Bounds on BHe₂⁷⁺ (equilateral triangle, R = 0.8 bohr) carried over from other molecules

Two electrons move in the continuum around fixed nuclei: B, He(1) and He(2) form an equilateral triangle of side R, where R = 0.8. In atomic units Ĥ = h₁ + h₂ + 1/r₁₂, with h = −∇²/2 − 5/r_B − 2/r_He(1) − 2/r_He(2). Energies omit the nuclear repulsion, 4/0.8 + 2·10/0.8 = 30. The point group is C2v, with B at (0, 0, 0.31), He(1) at (0, 0.40, −0.38) and He(2) at (0, −0.40, −0.38). How well do certified results for other charges and sizes bound the energy E of its lowest singlet and triplet, with no new integral?

Bounds are rounded outwards (lower ones down, upper ones up), with L/κ and its weighted sum rounded down and the cost of missing charge up. Percentages come from the printed numbers.

Let another molecule have the certified lower bound L, and fit on some of these centres when enlarged κ times. Scaling gives κT − ΣZ/r + 1/r₁₂ ≥ L/κ with its charges Z, where T is the kinetic energy. Averaging over equivalent placings shares those charges out. From a library of solved molecules of comparable charge and size, a linear program picks some, with weights w that use no more repulsion than Ĥ has (Σw ≤ 1), and leave a share t = 1 − Σwκ ≥ 0 of T. If charges totalling z are missing once w is rounded down, they and tT are bounded like a hydrogenic atom, which costs z²/t for singlets and 5z²/(8t) for triplets. Then E is at least Σ wL/κ less that cost. Each row names a molecule, its charges and the centres that it is put on, and κ is the first two centres' distance here over that in the molecule (rounded up if irrational).

singlets of diatomics | L | κ | Z at B | Z at He(1) | L/κ | w
LiHe³⁺ (3, 2) on B, He(1) | −10.109 | 0.8/1.5 = 8/15 | 3 | 1 | −18.955 | 1/3
Be₂⁶⁺ (4, 4) on B, He(1) | −23.854 | 0.8/1 = 0.8 | 4 | 2 | −29.818 | 0.25
CB⁹⁺ (6, 5) on B, He(1) | −51.191 | 0.8/0.6 = 4/3 | 6 | 2.5 | −38.394 | 1/6
OC¹²⁺ (8, 6) on B, He(1) | −84.816 | 0.8/0.5 = 1.6 | 8 | 3 | −53.010 | 0.25
weighted sum |  | 1 | 5 | 2 | −33.4244 | 1

No charge is missing, so E ≥ −33.4244.

singlets of up to three centres | L | κ | Z at B | Z at He(1) | L/κ | w
BLiH⁷⁺ (5, 3, 1) on B, He(1), He(2) | −32.473 | 0.8/0.8 = 1 | 5 | 2 | −32.473 | 1
weighted sum |  | 1 | 5 | 2 | −32.4730 | 1

No charge is missing, so E ≥ −32.4730. From above, the library's best singlet trial function for this shape, that of BeHeH⁵⁺ (4, 2, 1) on B, He(1), He(2), with κ = 0.8, has T ≤ 13.239, 1/r₁₂ ≤ 2.116 and Σ1/r ≥ 7.163 at B, 2.229 at He(1) and 2.111 at He(2), so E ≤ 13.239/0.8² + (2.116 − 5·7.163 − 2·2.229 − 2·2.111)/0.8 ≤ −32.287.

triplets of diatomics | L | κ | Z at B | Z at He(1) | L/κ | w
LiHe³⁺ (3, 2) on B, He(1) | −9.062 | 0.8/1.5 = 8/15 | 3 | 1 | −16.992 | 3/14
Li₂⁴⁺ (3, 3) on B, He(1) | −12.860 | 0.8/1.25 = 0.64 | 3 | 1.5 | −20.094 | 5/14
Be₂⁶⁺ (4, 4) on B, He(1) | −22.842 | 0.8/1 = 0.8 | 4 | 2 | −28.553 | 1/28
OC¹²⁺ (8, 6) on B, He(1) | −74.797 | 0.8/0.5 = 1.6 | 8 | 3 | −46.749 | 11/28
weighted sum |  | 1 | 5 | 2 | −30.2030 | 1

No charge is missing, so E ≥ −30.2030.

triplets of up to three centres | L | κ | Z at B | Z at He(1) | L/κ | w
BeHe₂⁶⁺ (4, 2, 2) on B, He(1), He(2) | −18.946 | 0.8/1 = 0.8 | 4 | 2 | −23.683 | 1
weighted sum |  | 0.8 | 4 | 2 | −23.6830 | 1

With z = 1 and t = 0.2, E ≥ −23.6830 − 3.1250 = −26.8080. From above, the library's best triplet trial function for this shape, that of BeHe₂⁶⁺ (4, 2, 2) on B, He(1), He(2), with κ = 0.8, has T ≤ 12.217, 1/r₁₂ ≤ 1.005 and Σ1/r ≥ 5.221 at B and 2.819 at He(1)/He(2), so E ≤ 12.217/0.8² + (1.005 − 5·5.221 − 4·2.819)/0.8 ≤ −26.380.

Solving this system directly shows the losses. In brackets is each bound's distance from the direct upper bound, relative to the ionization energy (the ion's ground energy, from a separate trial function, less this level's upper bound: −17.623 + 32.352 = 14.729 for ¹A₁, −17.623 + 26.469 = 8.846 for ³A₁):

spin | direct enclosure | direct, without electron repulsion | carried lower bounds | carried upper bound
singlet | [−32.3522870, −32.3522703] | −35.262 (20%) | −33.4244 (7.3%), −32.4730 (0.82%) | −32.287 (0.44%)
triplet | [−26.469164, −26.469041] | −27.747 (14%) | −30.2030 (42%), −26.8080 (3.8%) | −26.380 (1.0%)

The carried bounds alone put the triplet at least 5.4790 above the singlet.